An octomino in the magnetic field B = 3

■ ■ ·
■ ■ ■
■ ■ ■

These unit squares have the origin at the picture's lower left corner. Bound the lowest eigenvalue λ₁ of the continuum (−i∇ − A)², with curl A = B and hard walls.

Bounds, including that on |A|, are rounded outwards (lower ones down, upper ones up). Percentages come from the printed bounds.

The flux is 3×8/2π = 3.82 quanta. Take A = B(−0.5y + 0.7, 0.5x − 0.7).

hull corner | A/B | squared
(0, 0) | (0.7, −0.7) | 0.98
(3, 0) | (0.7, 0.8) | 1.13
(3, 2) | (−0.3, 0.8) | 0.73
(2, 3) | (−0.8, 0.3) | 0.73
(0, 3) | (−0.8, −0.7) | 1.13

So |A| ≤ 1.07B, and by the triangle inequality no √λₙ moves faster than 1.07 per unit of B. If the bound so carried for level n exceeds Ritz value n − 1, Lehmann–Goerisch restores tight lower bounds below n. Each step thus spends at least one level. At B = 0, where Lehmann–Goerisch starts the chain from Liu's bound on a higher level, 2.7288 ≤ λ₁ ≤ 2.7291. Each row carries one bound to the next field, checks it against the Ritz value below it, and encloses λ₁ there.

at the old B | new B | carried bound | Ritz | λ₁
λ₂₈ ≥ 54.44 | 0.02 | (√54.44 − 0.0214)² ≥ 54.12 | λ₂₇ ≤ 50.89 | 2.728 to 2.730
λ₂₇ ≥ 50.40 | 0.04 | (√50.40 − 0.0214)² ≥ 50.09 | λ₂₆ ≤ 49.40 | 2.729 to 2.730
λ₂₄ ≥ 45.70 | 0.06 | (√45.70 − 0.0214)² ≥ 45.41 | λ₂₃ ≤ 43.89 | 2.729 to 2.730
λ₂₂ ≥ 43.04 | 0.1 | (√43.04 − 0.0428)² ≥ 42.48 | λ₂₁ ≤ 41.35 | 2.730 to 2.731
λ₂₀ ≥ 40.71 | 0.26 | (√40.71 − 0.1712)² ≥ 38.55 | λ₁₉ ≤ 37.73 | 2.736 to 2.737
λ₁₉ ≥ 37.37 | 0.28 | (√37.37 − 0.0214)² ≥ 37.10 | λ₁₈ ≤ 36.52 | 2.737 to 2.739
λ₁₈ ≥ 36.11 | 0.3 | (√36.11 − 0.0214)² ≥ 35.85 | λ₁₇ ≤ 35.36 | 2.739 to 2.740
λ₁₇ ≥ 34.97 | 0.6 | (√34.97 − 0.321)² ≥ 31.27 | λ₁₆ ≤ 30.69 | 2.770 to 2.771
λ₁₅ ≥ 30.08 | 0.62 | (√30.08 − 0.0214)² ≥ 29.84 | λ₁₄ ≤ 29.32 | 2.773 to 2.774
λ₁₄ ≥ 29.13 | 0.74 | (√29.13 − 0.1284)² ≥ 27.76 | λ₁₃ ≤ 27.42 | 2.791 to 2.793
λ₁₃ ≥ 27.24 | 0.94 | (√27.24 − 0.214)² ≥ 25.05 | λ₁₂ ≤ 24.75 | 2.830 to 2.831
λ₁₂ ≥ 24.63 | 1 | (√24.63 − 0.0642)² ≥ 23.99 | λ₁₁ ≤ 23.59 | 2.843 to 2.844
λ₁₁ ≥ 23.43 | 1.18 | (√23.43 − 0.1926)² ≥ 21.60 | λ₁₀ ≤ 21.37 | 2.888 to 2.889
λ₁₀ ≥ 21.30 | 1.26 | (√21.30 − 0.0856)² ≥ 20.51 | λ₉ ≤ 20.24 | 2.910 to 2.911
λ₉ ≥ 20.16 | 1.58 | (√20.16 − 0.3424)² ≥ 17.20 | λ₈ ≤ 17.07 | 3.012 to 3.013
λ₈ ≥ 17.03 | 1.74 | (√17.03 − 0.1712)² ≥ 15.64 | λ₇ ≤ 15.48 | 3.071 to 3.072
λ₇ ≥ 15.41 | 1.86 | (√15.41 − 0.1284)² ≥ 14.41 | λ₆ ≤ 14.20 | 3.119 to 3.120
λ₆ ≥ 14.18 | 2.28 | (√14.18 − 0.4494)² ≥ 10.99 | λ₅ ≤ 10.96 | 3.309 to 3.310
λ₄ ≥ 10.66 | 2.78 | (√10.66 − 0.535)² ≥ 7.452 | λ₃ ≤ 7.365 | 3.578 to 3.579
λ₃ ≥ 7.353 | 3 | (√7.353 − 0.2354)² ≥ 6.131 | λ₂ ≤ 5.210 | 3.71073 to 3.71103

After 20 steps with 661 quintic functions (10 s), 3.71073 ≤ λ₁ ≤ 3.71103, a width of 0.031% of the magnetic shift, which is about 3.71103 − 2.7288 = 0.98223. Also 5.207 ≤ λ₂ ≤ 5.210. The Landau bound λ₁ ≥ B reaches 81% of λ₁, and the diamagnetic bound, which is the field-free 2.7288, reaches 74%. Uncertified, the field-free state has the position covariance C ≈ [0.264, −0.058; −0.058, 0.264], so its shift B² det C/tr C ≈ 1.13 in the best linear gauge is 1.15 times the true one.